Particular solutions in a convex hexagon

The vertices are A(2, 0), B(5, 0), C(6, 4), D(2, 5), E(1, 5) and F(0, 1), anticlockwise. Enclose the lowest eigenvalues of the continuum −∇² with hard walls.

Bounds are rounded outwards (lower ones down, upper ones up), and the relative error ε is rounded up.

In polar coordinates about a corner, with θ = 0 on the next side and continuous across the polygon, write [ν] = J_ν(0.916r) sin νθ. If ν is a multiple of 180°/angle, this vanishes on both adjacent sides. The sum u of the terms below solves −∇²u = 0.916²u exactly, and is fitted to be small on the walls. Every fit starts from an accurate finite-element estimate of the level.

corner | angle | terms | r, θ at (3, 2.5) | value there
A | 153.43° | 1.96[1.173] − 1.33[2.346] − 0.21[3.519] | 2.693, 68.2° | 0.8797
B | 104.04° | −0.11[1.730] + 0.96[3.460] | 3.202, 52.7° | −0.0631
C | 90° | 0.25[2] | 3.354, 40.6° | 0.1202
D | 165.96° | −0.72[1.085] − 1.04[2.169] − 2.94[3.254] | 2.693, 111.8° | 0.0196
E | 104.04° | −0.39[1.730] − 3.26[3.460] | 3.202, 52.7° | −0.1675
F | 102.53° | 0.46[1.756] + 0.58[3.511] | 3.354, 53.1° | 0.2103

side | u at its midpoint, corner by corner | proved bound on its size along the side
AB | 0.040 + 0.600 − 0.791 + 0.160 = 0.009 | 0.029
BC | −0.471 − 0.879 + 1.218 + 0.139 = 0.007 | 0.026
CD | −0.4230 + 0.3625 + 0.2646 − 0.2099 = −0.0058 | 0.015
DE | −0.0245 + 0.0849 + 0.0040 − 0.0508 = 0.0136 | 0.014
EF | 1.0703 − 0.3480 + 0.0010 − 0.7295 = −0.0062 | 0.014
FA | −0.1413 − 0.0356 + 1.1672 − 0.9802 = 0.0101 | 0.014

On the disc of radius 2.15 about (3, 2.5), the angular mean of u is 0.999 J₀(0.916r), whose square integrates to 0.999²π×2.15²(J₀² + J₁²), with J₀ = 0.242 and J₁ = 0.579 at the rim. So ‖u‖ ≥ 2.38. Then ε = (wall maximum)√area/‖u‖ ≤ 0.029√23/2.38 ≤ 0.059, and Moler–Payne puts a level between 0.916²/(1 ± ε), in [0.792, 0.892]. It is λ₁, since finite elements prove λ₂ ≥ 1.98. Longer sums, with the wavenumber refitted, give:

terms | relative error ε | lower | upper | time
16 | 0.025 | 0.820 | 0.863 | 0.2 s
24 | 0.00059 | 0.84186 | 0.84286 | 0.3 s
32 | 1.8×10⁻⁵ | 0.842336 | 0.842367 | 0.4 s
40 | 2.3×10⁻⁶ | 0.8423495 | 0.8423534 | 0.4 s
48 | 1.4×10⁻⁶ | 0.8423502 | 0.8423527 | 0.5 s

With one corner left out and all 32 terms placed at the others, ε is 0.021 without A (ν = 1.173), 0.0089 without D (ν = 1.085), 0.0041 without B (ν = 1.730), 0.0035 without E (ν = 1.730), 0.0033 without F (ν = 1.756) and 0.00041 without C (ν = 2).

Higher levels are enclosed in the same way, and numbered by finite-element bounds on their neighbours.

level | the one before ≤ | the next ≥ | ε, 48 terms | enclosure
2 | 0.843 | 2.20 | 9.9×10⁻⁷ | 2.0027345 to 2.0027386
3 | 2.01 | 3.41 | 3.3×10⁻⁶ | 2.224744 to 2.224759
4 | 2.23 | 3.85 | 1.5×10⁻⁵ | 3.45619 to 3.45630